Density-matrix bounds for H₂CPH and HOOH at infinite separation

A is phosphaethene (H₂CPH). The model geometry is planar Cs, with these bond lengths in Å: C–P 1.67; C–H1 1.09; C–H2 1.09; P–H3 1.43. Angles: H1–C–P 119°, H2–C–P 125°, H3–P–C 97°. Dihedral: H1–C–P–H3 180°. H_A is its Coulomb Hamiltonian in the natural orbitals of a ¹A′ CASSCF(6,6)/def2-SVP solution (Cs labels), with 9 inner orbitals (8 a′, 1 a″) kept full. It is counted from the determinant with occupations |222000⟩, at −380.1687 hartree.
1 (a′): σ(C–H1); H1 1s 38%, C 2p 29%, C 2s 24%
2 (a′): σ(C–P); C 2p 48%, P 3p 36%
3 (a″): π(C–P); P 3p 50%, C 2p 49%
4 (a″): π*(C–P); C 2p 50%, P 3p 49%
5 (a′): σ*(C–P); P 3p 42%, C 2s 22%, C 2p 19%
6 (a′): σ*(C–H1); H1 1s 52%, C 2p 30%

B is hydrogen peroxide (HOOH). The model geometry is C2, with these bond lengths in Å: O1–O2 1.42; O1–H1, O2–H2 0.97. Angle: H1–O1–O2 101°. Dihedral: H1–O1–O2–H2 −117°. H_B is its Coulomb Hamiltonian in the natural orbitals of a ¹A CASSCF(4,4)/def2-SVP solution (C2 labels), with 7 inner orbitals (4 a, 3 b) kept full. It is counted from the determinant with occupations |2200⟩, at −150.6502 hartree.
7 (b): σ(O–H); O 2p 64%, H 1s 28%
8 (a): σ(O–H); O 2p 66%, H 1s 30%
9 (a): σ*(O–H); H 1s 56%, O 2p 23%, non-valence 11%
10 (b): σ*(O–H); H 1s 64%, O 2p 21%

E is the lowest energy, in millihartree (mEh), of H = H_A + H_B with 10 electrons, in any spin and shared in any way between these fixed orbitals. This finite model is defined by its integrals in double precision, and its lower bounds say nothing about the continuum. Does a lower bound for the whole equal the sum of those for the parts?

Energy bounds are rounded outwards (lower ones down, upper ones up). The gaps and percentages that follow come from the printed numbers.

⟨H⟩ is linear in the one- and two-electron density matrices (the moments), so its minimum under conditions that every state obeys is a lower bound, here certified in interval arithmetic. The minimizing moments are called the optimum. With annihilators a, occupations n = a†a and their total N, ⟨Y†Y⟩ ≥ 0 for any linear combination Y of monomials aa (D), a†a† (Q) or a†a (G). For aaa (T1) or a†aa (T2), the three-electron terms cancel in ⟨Y†Y + YY†⟩ ≥ 0. T2′ is ⟨Y†Y + CC†⟩ ≥ 0, where C is of type a†aa and Y adds single annihilators to it.

With 6 electrons, A's lowest singlet has the leading weights |222000⟩ 0.935, |220200⟩ 0.036, |211110⟩ 0.0096, |022002⟩ 0.0042. With 4 electrons, B's lowest singlet has the leading weights |2200⟩ 0.979, |1111⟩ 0.010, |2020⟩ 0.0030, |2002⟩ 0.0027. H conserves N_A, the number of electrons on A, so each part can be bounded alone at each charge, by DQG from below and full CI from above.
N_A | charges | spins of the trial states | E_A in | E_B in | sum in
4 | H₂CPH²⁺ + HOOH²⁻ | 0, 1 | [1039.3, 1041.2] | [1749.4, 1749.5] | [2788.7, 2790.7]
5 | H₂CPH⁺ + HOOH⁻ | 1/2, 1/2 | [297.7, 304.6] | [718.8, 722.6] | [1016.5, 1027.2]
6 | H₂CPH + HOOH | 0, 0 | [−81.894, −76.567] | [−44.419, −44.415] | [−126.313, −120.982]
7 | H₂CPH⁻ + HOOH⁺ | 1/2, 1/2 | [83.6, 90.5] | [733.1, 735.5] | [816.7, 826.0]
8 | H₂CPH²⁻ + HOOH²⁺ | 0, 0 | [658.5, 659.3] | [1864.3, 1864.4] | [2522.8, 2523.7]
By the same method, the other splits lie above 5737. So −126.313 ≤ E ≤ −120.982, and this model's lowest split is H₂CPH + HOOH. T1 and T2′ on each part raise the lower bound to −121.186. The trial energy of H₂CPH⁻ + HOOH⁺ is 946.982 mEh higher. This transfer energy is not the real species', since the orbitals were optimized for H₂CPH + HOOH, and favour those charges. The correlation energy, −E, is thus 120.982 mEh.

Now bound all 10 orbitals together, with spin-averaged moments and only ⟨X(N − 10)⟩ = 0 for X = 1 or a†a. The integer cuts are ⟨(N_A − j)(N_A − j − 1)⟩ ≥ 0 for whole j, which hold since no integer lies between j and j + 1. Gaps are to the numerically exact trial energy, −120.982. The last four columns are rounded, uncertified moments of each optimum.
conditions | E ≥ | gap over correlation energy | seconds | ⟨N_A⟩ | its variance | ⟨H_A⟩ | ⟨H_B⟩
DQ | −3203 | 2548% | 0.3 | 6.000 | −12.000 | −2534.9 | −667.3
DQ, and variance ≥ 0 | −415 | 243% | 0.4 | 6.000 | 0.000 | −377.5 | −37.5
DQG | −126.38 | 4.5% | 0.8 | 6.000 | 0.000 | −82.0 | −44.4
DQG+T1 | −122.216 | 1.0% | 1.7 | 6.000 | 0.000 | −77.8 | −44.4
DQG, plus T1 and T2′ on each part | −121.251 | 0.22% | 2.3 | 6.000 | 0.000 | −76.9 | −44.4
DQG+T1+T2′ | −121.185 | 0.17% | 11 | 6.000 | 0.000 | −76.8 | −44.4
DQG and integer cuts | −126.38 | 4.5% | 0.8 | 6.000 | 0.000 | −82.0 | −44.4
DQG+T1+T2′ and integer cuts | −121.185 | 0.17% | 11 | 6.000 | 0.000 | −76.8 | −44.4

DQ allows a negative variance, which G forbids with Y = N_A − 6.000. Variance ≥ 0 alone brings 91% of G's gain. DQG on the whole is 0.067 mEh (0.055% of the correlation energy) below DQG on the parts. Its occupations are 1.98, 1.97, 1.90, 0.10, 0.03, 0.02, 1.98, 1.98, 0.02, 0.02, against 1.98, 1.98, 1.91, 0.09, 0.02, 0.02, 1.98, 1.98, 0.02, 0.02 in Ψ, the product of the two trial states, each averaged over its spin.

The DQ optimum violates G within one part, for example on orbitals 1 [A: σ(C–H1)], 3 [A: π(C–P)], 4 [A: π*(C–P)] and 6 [A: σ*(C–H1)]. Take Y₁ = a†₃↑a₁↑ and Y₂ = a†₄↑a₆↑.
rounded mean of | Ψ | DQ
Y₁†Y₁ = n₁↑(1−n₃↑) = n₁↑ − n₁↑n₃↑ | 0.044 | −0.140
Y₂†Y₂ = (1−n₄↑)n₆↑ = n₆↑ − n₄↑n₆↑ | 0.009 | −0.168
Y₁†Y₂ = a†₁↑a₃↑a†₄↑a₆↑ = a†₁↑a†₄↑a₆↑a₃↑ | −0.008 | −0.661
The last column's −0.168 for Y₂ is already impossible, and the cross term makes it worse. For Y = Y₁ + Y₂, ⟨Y†Y⟩ = −0.140 − 0.168 − 2×0.661 = −1.630, against 0.037 in Ψ. Adding this 2×2 block gives E ≥ −3198, closing 0.2% of the gap. Some tries that closed less are left out.